Effective mass along ∇z from the ground state's density, in a tetragonal lattice with space group P4₂/mcm

In the infinite continuum, H = −∇² + (∇²√ρ)/√ρ has ground state √ρ, where

ρ = 1 + 0.2 C₁ − 0.9 C₂
C₁ = cos x + cos y
C₂ = sin x sin y cos z

The coordinates are the phases of the reciprocal basis vectors, in which ∇² = ∂x² + ∂y² + 0.25∂z². For small k along ∇z the lowest band is φ|k|². Bound φ = m/m*, which is also a mean-field condensate's superfluid fraction at this density.

Bounds are rounded outwards (lower ones down, upper ones up). Percentages come from the printed numbers.

For periodic u, the state √ρ exp(iκ(z + u)) has energy κ²J, where J = ⟨ρ|∇(z + u)|²⟩ is a mean over the cell. The best u is exact to order κ², so φ = min J/0.25. Subdividing the cell proves 0.05 ≤ ρ ≤ 1.95, so φ ≥ 0.05. By Cauchy–Schwarz, any conserved current also gives a lower bound. A uniform one gives φ ≥ 1/⟨1/ρ⟩ ≥ 0.78, and straight streamlines (Leggett) the mean of each line's harmonic mean, φ ≥ 0.87. At fixed z, ρ averages to 1, so no u(z) improves on φ ≤ 1.

Any u has a residual r = ∇·ρ∇(z + u), and correcting it would lower J by exactly ⟨r (−∇·ρ∇)⁻¹ r⟩. Replacing ρ there by its extremes puts the minimum between J − R/0.05 and J − R/1.95, where R = ⟨r (−∇²)⁻¹ r⟩. These five waves are needed, with −∇²f = tf:

wave | t | mean square
f₁ = sin x sin y sin z | 2.25 | 1/8
f₂ = sin 2z | 1 | 1/2
f₃ = cos 2x sin 2z + cos 2y sin 2z | 5 | 1/2
f₄ = sin 2x sin y sin z + sin x sin 2y sin z | 5.25 | 1/4
f₅ = cos 2x cos 2y sin 2z | 9 | 1/8

∇z·∇C₁ = 0 and ∇z·∇C₂ = −0.25 f₁. So u = 0 has r = 0.225 f₁ and R = 0.225²×(1/8)/2.25 ≈ 0.0028125, giving 0.775 ≤ φ ≤ 0.995, which gains nothing from below. Next vary u in f₁.

−∇·(C₁∇f₁) = (13/8) f₄
−∇·(C₂∇f₁) = (1/16) f₂ − (5/16) f₃ + (9/16) f₅

With coefficient c₁, J = 0.25 − 0.05625 c₁ + 0.28125 c₁². Near its minimum, u = 0.1 f₁ has J ≈ 0.2472 and
r = 0.005625 f₂ − 0.028125 f₃ − 0.0325 f₄ + 0.050625 f₅.
Then R ≈ 0.000181 (44% from f₃, 28% from f₄, 20% from f₅ and the rest from f₂), so 0.974 ≤ φ ≤ 0.989. The best u has the symmetry of ∇z·∇ρ, and all such waves up to a cutoff give:

symmetrized waves in u | J/0.25 ≤ | φ ≥ | φ ≤ | width/(1 − φ) | time
3 with t ≤ 2.25 | 0.989 | 0.975 | 0.989 | 115% | 0.9 ms
8 with t ≤ 5 | 0.9884 | 0.9801 | 0.9882 | 66% | 0.7 ms
18 with t ≤ 9 | 0.9880 | 0.9863 | 0.9879 | 13% | 0.8 ms
42 with t ≤ 17 | 0.98784 | 0.98748 | 0.98783 | 2.9% | 6 ms
93 with t ≤ 29 | 0.987808 | 0.987755 | 0.987807 | 0.43% | 2 ms
205 with t ≤ 50.25 | 0.9878031 | 0.9877951 | 0.9878029 | 0.064% | 14 ms
453 with t ≤ 86 | 0.98780220 | 0.98780140 | 0.98780218 | 0.0064% | 26 ms
649 with t ≤ 110 | 0.98780213 | 0.98780188 | 0.98780212 | 0.0020% | 58 ms

So 1.01234850 ≤ m*/m ≤ 1.01234876. Second order in ρ − 1 gives 1 − 0.0028125/0.25, which is provably too high, by about 7.8% of 1 − φ. Along ∇x, φ lies in [0.9267, 0.9269], so that direction is heavier.

Changing the modulation gives:

ρ | second order | certified φ
1 + 0.1 C₁ − 0.45 C₂ | 0.9972 | [0.9971, 0.9972]
1 − 0.9 C₂ | 0.9888 | [0.9880, 0.9881]
1 + 0.2 C₁ | 1 | 1